Degenerate orbitals and ferromagnetism on a 3 × 3 torus

N electrons have the one-particle Hamiltonian T for each spin, and a repulsion U > 0 on every site. Find the lowest eigenvalue E₀ and all ground states for
  (a) T = (c₁†c₂ + c₁†c₃ + c₁†c₄ + c₁†c₇ + c₂†c₃ + c₂†c₅ + c₂†c₈ + c₃†c₆ + c₃†c₉ + c₄†c₅ + c₄†c₆ + c₄†c₇ + c₅†c₆ + c₅†c₈ + c₆†c₉ + c₇†c₈ + c₇†c₉ + c₈†c₉ + h.c.); N = 4
  (b) T = (c₁†c₂ + c₁†c₃ − c₁†c₄ + c₁†c₇ + c₂†c₃ − c₂†c₅ + c₂†c₈ + c₃†c₆ + c₃†c₉ + c₄†c₅ + c₄†c₆ − c₄†c₇ + c₅†c₆ − c₅†c₈ + c₆†c₉ + c₇†c₈ + c₇†c₉ + c₈†c₉ + h.c.); N = 3
  (c) T = (−c₁†c₂ − c₁†c₃ + c₁†c₄ − c₁†c₇ + c₂†c₃ − c₂†c₅ − c₂†c₈ + c₃†c₆ + c₃†c₉ + c₄†c₅ + c₄†c₆ − c₄†c₇ + c₅†c₆ + c₅†c₈ + c₆†c₉ + c₇†c₈ − c₇†c₉ − c₈†c₉ + h.c.); N = 3
  (d) T = (c₁†c₂ + c₁†c₃ + c₁†c₄ + c₁†c₇ + c₂†c₃ + 2c₂†c₅ + c₂†c₈ + 2c₃†c₆ + c₃†c₉ − c₄†c₅ + c₄†c₆ + c₄†c₇ − c₅†c₆ + 2c₅†c₈ + 2c₆†c₉ + c₇†c₈ + c₇†c₉ + c₈†c₉ + h.c.) + 3c₅†c₅ + 3c₆†c₆; N = 3

(a) With b = c₁ + c₂ + c₃, c₄ + c₅ + c₆, c₇ + c₈ + c₉, c₁ + c₄ + c₇, c₂ + c₅ + c₈, c₃ + c₆ + c₉, Σ b†b has T's hoppings and the diagonal (2, 2, 2, 2, 2, 2, 2, 2, 2). So T = Σ b†b − 2Σ c†c, and as the squares and the repulsion are nonnegative, E₀ ≥ −2N = −8. Equality requires that no site is doubly occupied, and that all electrons are in orbitals that every b annihilates. These are spanned by
  φ₁ = (1, −1, 0, −1, 1, 0, 0, 0, 0)
  φ₂ = (1, 0, −1, −1, 0, 1, 0, 0, 0)
  φ₃ = (1, −1, 0, 0, 0, 0, −1, 1, 0)
  φ₄ = (1, 0, −1, 0, 0, 0, −1, 0, 1)
Filling each with spin up reaches the bound. Sites 5, 6, 8 and 9 belong to one orbital each, so in a ground state each orbital has just one electron. Where two orbitals overlap, avoiding double occupancy then makes their spins symmetric (Mielke and Tasaki). Some of the overlaps link φ₁ and φ₂ at site 1; φ₁ and φ₃ at site 1; φ₁ and φ₄ at site 1, so the ground states are one multiplet of spin 2, at E₀ = −8.

(b) With b = c₁ + c₂ + c₃, c₄ + c₅ + c₆, c₇ + c₈ + c₉, c₁ − c₄ + c₇, c₂ − c₅ + c₈, c₃ + c₆ + c₉, Σ b†b has T's hoppings and the diagonal (2, 2, 2, 2, 2, 2, 2, 2, 2). So T = Σ b†b − 2Σ c†c, and E₀ ≥ −2N = −6. The null orbitals are
  φ₁ = (−1, 1, 0, −1, 1, 0, 0, 0, 0)
  φ₂ = (1, −1, 0, 0, 0, 0, −1, 1, 0)
  φ₃ = (1, 0, −1, 0, 0, 0, −1, 0, 1)
Sites 5, 8 and 9 belong to one orbital each. Some of the overlaps link φ₁ and φ₂ at site 1; φ₁ and φ₃ at site 1, so the ground states are one multiplet of spin 3/2, at E₀ = −6.

(c) With b = c₁ − c₂ − c₃, c₄ + c₅ + c₆, c₇ + c₈ − c₉, c₁ + c₄ − c₇, c₂ − c₅ − c₈, c₃ + c₆ + c₉, Σ b†b has T's hoppings and the diagonal (2, 2, 2, 2, 2, 2, 2, 2, 2). So T = Σ b†b − 2Σ c†c, and E₀ ≥ −2N = −6. The null orbitals are
  φ₁ = (1, 1, 0, −1, 1, 0, 0, 0, 0)
  φ₂ = (0, 1, −1, −1, 0, 1, −1, 1, 0)
  φ₃ = (0, 0, 0, 1, 0, −1, 1, 0, 1)
Sites 5, 8 and 9 belong to one orbital each. Some of the overlaps link φ₁ and φ₂ at site 2; φ₁ and φ₃ at site 4, so the ground states are one multiplet of spin 3/2, at E₀ = −6.

(d) With b = c₁ + c₂ + c₃, c₄ − c₅ + c₆, c₇ + c₈ + c₉, c₁ + c₄ + c₇, c₂ + 2c₅ + c₈, c₃ + 2c₆ + c₉, Σ b†b has T's hoppings and the diagonal (2, 2, 2, 2, 5, 5, 2, 2, 2). So T = Σ b†b − 2Σ c†c, and E₀ ≥ −2N = −6. The null orbitals are
  φ₁ = (4, 2, −6, −4, −1, 3, 0, 0, 0)
  φ₂ = (1, −1, 0, 0, 0, 0, −1, 1, 0)
  φ₃ = (1, 0, −1, 0, 0, 0, −1, 0, 1)
Sites 6, 8 and 9 belong to one orbital each. Some of the overlaps link φ₁ and φ₂ at site 1; φ₁ and φ₃ at site 1, so the ground states are one multiplet of spin 3/2, at E₀ = −6.